Three Coulomb attractions of strengths 1, 6 and 3 between masses 1, 3 and 12

In the 3D continuum (ħ = 1), three particles with masses 1, 3 and 12 have
H = p₁²/2 + p₂²/6 + p₃²/24 − 1/r₁₂ − 6/r₁₃ − 3/r₂₃.
E is the bottom of the spectrum at zero total momentum.

Final and intermediate bounds are rounded outwards (lower ones down, upper ones up), with their coefficients rounded in the safe direction and the minima after the result to the nearest. Gaps come from the printed bounds.

1. Pairs. If the momentum k is conjugate to a separation r, then ak² − g/r is a hydrogen atom, so at least −g²/(4a). A sum of such terms is at least the sum of their minima. If each particle splits its kinetic energy equally among its pairs, they get a = 1/3, 13/48, 5/48, and E ≥ −(1/(1/3) + 36/(13/48) + 9/(5/48))/4 = −14451/260 ≥ −55.59.

2. Pairs at zero total momentum. Each of these momenta is conjugate to its pair's separation, and is squared using p₁ + p₂ + p₃ = 0:
k₁₂ = 2p₁/3 − p₂/3, k₁₂² = 2p₁²/3 + p₂²/3 − 2p₃²/9
k₁₃ = 0.92p₁ − 0.08p₃, k₁₃² = 0.92p₁² − 0.0736p₂² + 0.08p₃²
k₂₃ = 7p₂/8 − p₃/8, k₂₃² = −7p₁²/64 + 7p₂²/8 + p₃²/8
The kinetic energy is at least 0.0998k₁₂² + 0.494k₁₃² + 0.194k₂₃², term by term:
p₁²: (2/3)·0.0998 + 0.92·0.494 − (7/64)·0.194 ≤ 1/2
p₂²: (1/3)·0.0998 − 0.0736·0.494 + (7/8)·0.194 ≤ 1/6
p₃²: −(2/9)·0.0998 + 0.08·0.494 + (1/8)·0.194 ≤ 1/24
So E ≥ −(1/0.0998 + 36/0.494 + 9/0.194)/4 ≥ −32.33.

3. Local energy. The positive ψ = exp(−3r₁₂/4 − 72r₁₃/13 − 7.2r₂₃) cancels every 1/r, and by Barta's inequality E is at least the least value of
Hψ/ψ = −3/8 − 216/13 − 10.8 − (54/13)·cos θ₁ − 1.8·cos θ₂ − (216/65)·cos θ₃,
where θᵢ is the triangle's angle at i. With unit vectors eᵢ along the opposite sides, taken round the triangle, Σ wᵢ cos θᵢ = w₁w₂w₃(Σ 1/wᵢ² − |Σ eᵢ/wᵢ|²)/2. Here that vector's length is at least 5/9 − 13/54 − 65/216 ≥ 0, so the cosine terms are largest on a line with particle 2 in the middle, where they give 54/13 + 216/65 − 1.8 = 369/65. So E ≥ −33.47.

4. A trial state. Any state's mean energy bounds E from above. Put r₁₂ = x + y, r₁₃ = x + z, r₂₃ = y + z, with volume r₁₂r₁₃r₂₃ dx dy dz. For the weight exp(−αx − βy − γz), let Π = αβγ. In units of 1/Π³, the overlap (the integral of 1) is 2(α + β + γ)(αβ + αγ + βγ) − 4Π, and the integral of 1/r₁₂ is 2α²β² + (α + β + γ)Π. By parts, ψ = e^(−F) has ⟨p²⟩ = ⟨∇²F⟩/2. Take ψ = exp(−r₁₂/2 − 5r₁₃/2 − 7r₂₃/2).
ψ² has (α, β, γ) = (6, 8, 12), Π = 576 and overlap 2·26·216 − 4·576 = 8928. 1/r₁₂ gives 2·48² + 14976 = 19584, 1/r₁₃ gives 2·72² + 14976 = 25344 and 1/r₂₃ gives 2·96² + 14976 = 33408.
Then p₁² gives (1/2)·19584 + (5/2)·25344 = 73152, p₂² gives (1/2)·19584 + (7/2)·33408 = 126720 and p₃² gives (5/2)·25344 + (7/2)·33408 = 180288. The kinetic energy is (1/2)·73152 + (1/6)·126720 + (1/24)·180288 = 65208 and the net attraction is 19584 + 6·25344 + 3·33408 = 271872.
Multiplying the exponents by λ gives ⟨H⟩ ≤ 7.3038λ² − 30.451λ. At λ ≈ 2.085, E ≤ −30.451²/(4·7.3038) ≤ −31.73.

Result: −32.33 ≤ E ≤ −31.73. Relative to the trial state's total binding, 31.73, the gaps are 75.2% (equal shares), 1.9% (tuned shares) and 5.5% (local energy). A large basis gives −31.76 (uncertified), 0.57 above the lower bound and 0.03 below the upper.

Since ⟨k²⟩ ≥ ⟨1/r⟩², step 2 also shows that the true ground state has Σ a(⟨1/r⟩ − g/(2a))² ≤ 32.33 − 31.73 = 0.6. Hence
⟨1/r₁₂⟩ lies within √(0.6/0.0998) of 1/(2·0.0998), so between 2.55 and 7.47; the trial state has 4.57.
⟨1/r₁₃⟩ lies within √(0.6/0.494) of 6/(2·0.494), so between 4.97 and 7.18; the trial state has 5.92.
⟨1/r₂₃⟩ lies within √(0.6/0.194) of 3/(2·0.194), so between 5.97 and 9.50; the trial state has 7.80.

Second case. Three particles with masses 1, 3 and 12 have
H = p₁²/2 + p₂²/6 + p₃²/24 − 2/r₁₂ − 4/r₁₃ − 1/r₂₃.

1. Pairs. If each particle splits its kinetic energy equally among its pairs, they get a = 1/3, 13/48, 5/48, and E ≥ −(4/(1/3) + 16/(13/48) + 1/(5/48))/4 = −1311/65 ≥ −20.17.

2. Pairs at zero total momentum.
k₁₂ = p₁/2 − p₂/2, k₁₂² = p₁²/2 + p₂²/2 − p₃²/4
k₁₃ = 0.8p₁ − p₃/5, k₁₃² = 0.8p₁² − 0.16p₂² + p₃²/5
k₂₃ = 0.8p₂ − p₃/5, k₂₃² = −0.16p₁² + 0.8p₂² + p₃²/5
The kinetic energy is at least 8k₁₂²/27 + 25k₁₃²/54 + 25k₂₃²/216, term by term:
p₁²: (1/2)(8/27) + 0.8·(25/54) − 0.16·(25/216) = 1/2
p₂²: (1/2)(8/27) − 0.16·(25/54) + 0.8·(25/216) = 1/6
p₃²: −(1/4)(8/27) + 0.2·(25/54) + 0.2·(25/216) = 1/24
So E ≥ −(4/(8/27) + 16/(25/54) + 1/(25/216))/4 ≥ −14.18.

3. Local energy. The positive ψ = exp(−3r₁₂/2 − 48r₁₃/13 − 2.4r₂₃) cancels every 1/r, and by Barta's inequality E is at least the least value of
Hψ/ψ = −3/2 − 96/13 − 1.2 − (72/13)·cos θ₁ − 1.2·cos θ₂ − (48/65)·cos θ₃,
where θᵢ is the triangle's angle at i. With unit vectors eᵢ along the opposite sides, taken round the triangle, Σ wᵢ cos θᵢ = w₁w₂w₃(Σ 1/wᵢ² − |Σ eᵢ/wᵢ|²)/2. Here that vector's length is at least 65/48 − 13/72 − 5/6 ≥ 0, so the cosine terms are largest on a line with particle 3 in the middle, where they give 72/13 + 1.2 − 48/65 = 6. So E ≥ −16.09.

4. A trial state. Take ψ = exp(−r₁₂/2 − 3r₁₃/2 − 3r₂₃/2).
ψ² has (α, β, γ) = (4, 4, 6), Π = 96 and overlap 2·14·64 − 4·96 = 1408. 1/r₁₂ gives 2·16² + 1344 = 1856, 1/r₁₃ gives 2·24² + 1344 = 2496 and 1/r₂₃ gives 2·24² + 1344 = 2496.
Then p₁² gives (1/2)·1856 + (3/2)·2496 = 4672, p₂² gives (1/2)·1856 + (3/2)·2496 = 4672 and p₃² gives (3/2)·2496 + (3/2)·2496 = 7488. The kinetic energy is (1/2)·4672 + (1/6)·4672 + (1/24)·7488 = 10280/3 and the net attraction is 2·1856 + 4·2496 + 2496 = 16192.
Multiplying the exponents by λ gives ⟨H⟩ ≤ 2.4338λ² − 11.5λ. At λ ≈ 2.363, E ≤ −11.5²/(4·2.4338) ≤ −13.58.

Result: −14.18 ≤ E ≤ −13.58. Relative to the trial state's total binding, 13.58, the gaps are 48.5% (equal shares), 4.4% (tuned shares) and 18.5% (local energy). A large basis gives −13.64 (uncertified).

In the trial state at λ = 2.363, ⟨p₁²⟩ ≈ 18.528, ⟨p₂²⟩ ≈ 18.528 and ⟨p₃²⟩ ≈ 29.695. The pair terms of step 2 then average:
12: (8/27)·11.104 − 2·3.1149 ≈ −2.94, against the minimum −3.37
13: (25/54)·17.797 − 4·4.1890 ≈ −8.52, against the minimum −8.64
23: (25/216)·17.797 − 4.1890 ≈ −2.13, against the minimum −2.16

Third case. Three particles with masses 1, 3 and 12 have
H = p₁²/2 + p₂²/6 + p₃²/24 − 2/r₁₂ − 6/r₁₃ − 1/r₂₃.

1. Pairs. If each particle splits its kinetic energy equally among its pairs, they get a = 1/3, 13/48, 5/48, and E ≥ −(4/(1/3) + 36/(13/48) + 1/(5/48))/4 = −2511/65 ≥ −38.64.

2. Pairs at zero total momentum.
k₁₂ = 0.4p₁ − 0.6p₂, k₁₂² = 0.4p₁² + 0.6p₂² − 0.24p₃²
k₁₃ = 5p₁/6 − p₃/6, k₁₃² = 5p₁²/6 − 5p₂²/36 + p₃²/6
k₂₃ = 0.8p₂ − p₃/5, k₂₃² = −0.16p₁² + 0.8p₂² + p₃²/5
The kinetic energy is at least 0.256k₁₂² + 0.496k₁₃² + 0.102k₂₃², term by term:
p₁²: 0.4·0.256 + (5/6)·0.496 − 0.16·0.102 ≤ 1/2
p₂²: 0.6·0.256 − (5/36)·0.496 + 0.8·0.102 ≤ 1/6
p₃²: −0.24·0.256 + (1/6)·0.496 + 0.2·0.102 ≤ 1/24
So E ≥ −(4/0.256 + 36/0.496 + 1/0.102)/4 ≥ −24.51.

3. Local energy. The positive ψ = exp(−3r₁₂/2 − 72r₁₃/13 − 2.4r₂₃) cancels every 1/r, and by Barta's inequality E is at least the least value of
Hψ/ψ = −3/2 − 216/13 − 1.2 − (108/13)·cos θ₁ − 1.2·cos θ₂ − (72/65)·cos θ₃,
where θᵢ is the triangle's angle at i. Dropping the square leaves ((108/13)·1.2/(72/65) + (108/13)·(72/65)/1.2 + 1.2·(72/65)/(108/13))/2 = 71101/8450. So E ≥ −27.73.

4. A trial state. Take ψ = exp(−r₁₂ − 9r₁₃/2 − 7r₂₃/2).
ψ² has (α, β, γ) = (11, 9, 16), Π = 1584 and overlap 2·36·419 − 4·1584 = 23832. 1/r₁₂ gives 2·99² + 57024 = 76626, 1/r₁₃ gives 2·176² + 57024 = 118976 and 1/r₂₃ gives 2·144² + 57024 = 98496.
Then p₁² gives 76626 + (9/2)·118976 = 612018, p₂² gives 76626 + (7/2)·98496 = 421362 and p₃² gives (9/2)·118976 + (7/2)·98496 = 880128. The kinetic energy is (1/2)·612018 + (1/6)·421362 + (1/24)·880128 = 412908 and the net attraction is 2·76626 + 6·118976 + 98496 = 965604.
Multiplying the exponents by λ gives ⟨H⟩ ≤ 17.326λ² − 40.517λ. At λ ≈ 1.169, E ≤ −40.517²/(4·17.326) ≤ −23.68.

Result: −24.51 ≤ E ≤ −23.68. Relative to the trial state's total binding, 23.68, the gaps are 63.2% (equal shares), 3.5% (tuned shares) and 17.1% (local energy). A large basis gives −23.79 (uncertified).

Since ⟨k²⟩ ≥ ⟨1/r⟩², step 2 also shows that the true ground state has Σ a(⟨1/r⟩ − g/(2a))² ≤ 24.51 − 23.68 = 0.83. Hence
⟨1/r₁₂⟩ lies within √(0.83/0.256) of 2/(2·0.256), so between 2.10 and 5.71; the trial state has 3.76.
⟨1/r₁₃⟩ lies within √(0.83/0.496) of 6/(2·0.496), so between 4.75 and 7.35; the trial state has 5.84.
⟨1/r₂₃⟩ lies within √(0.83/0.102) of 1/(2·0.102), so between 2.04 and 7.76; the trial state has 4.83.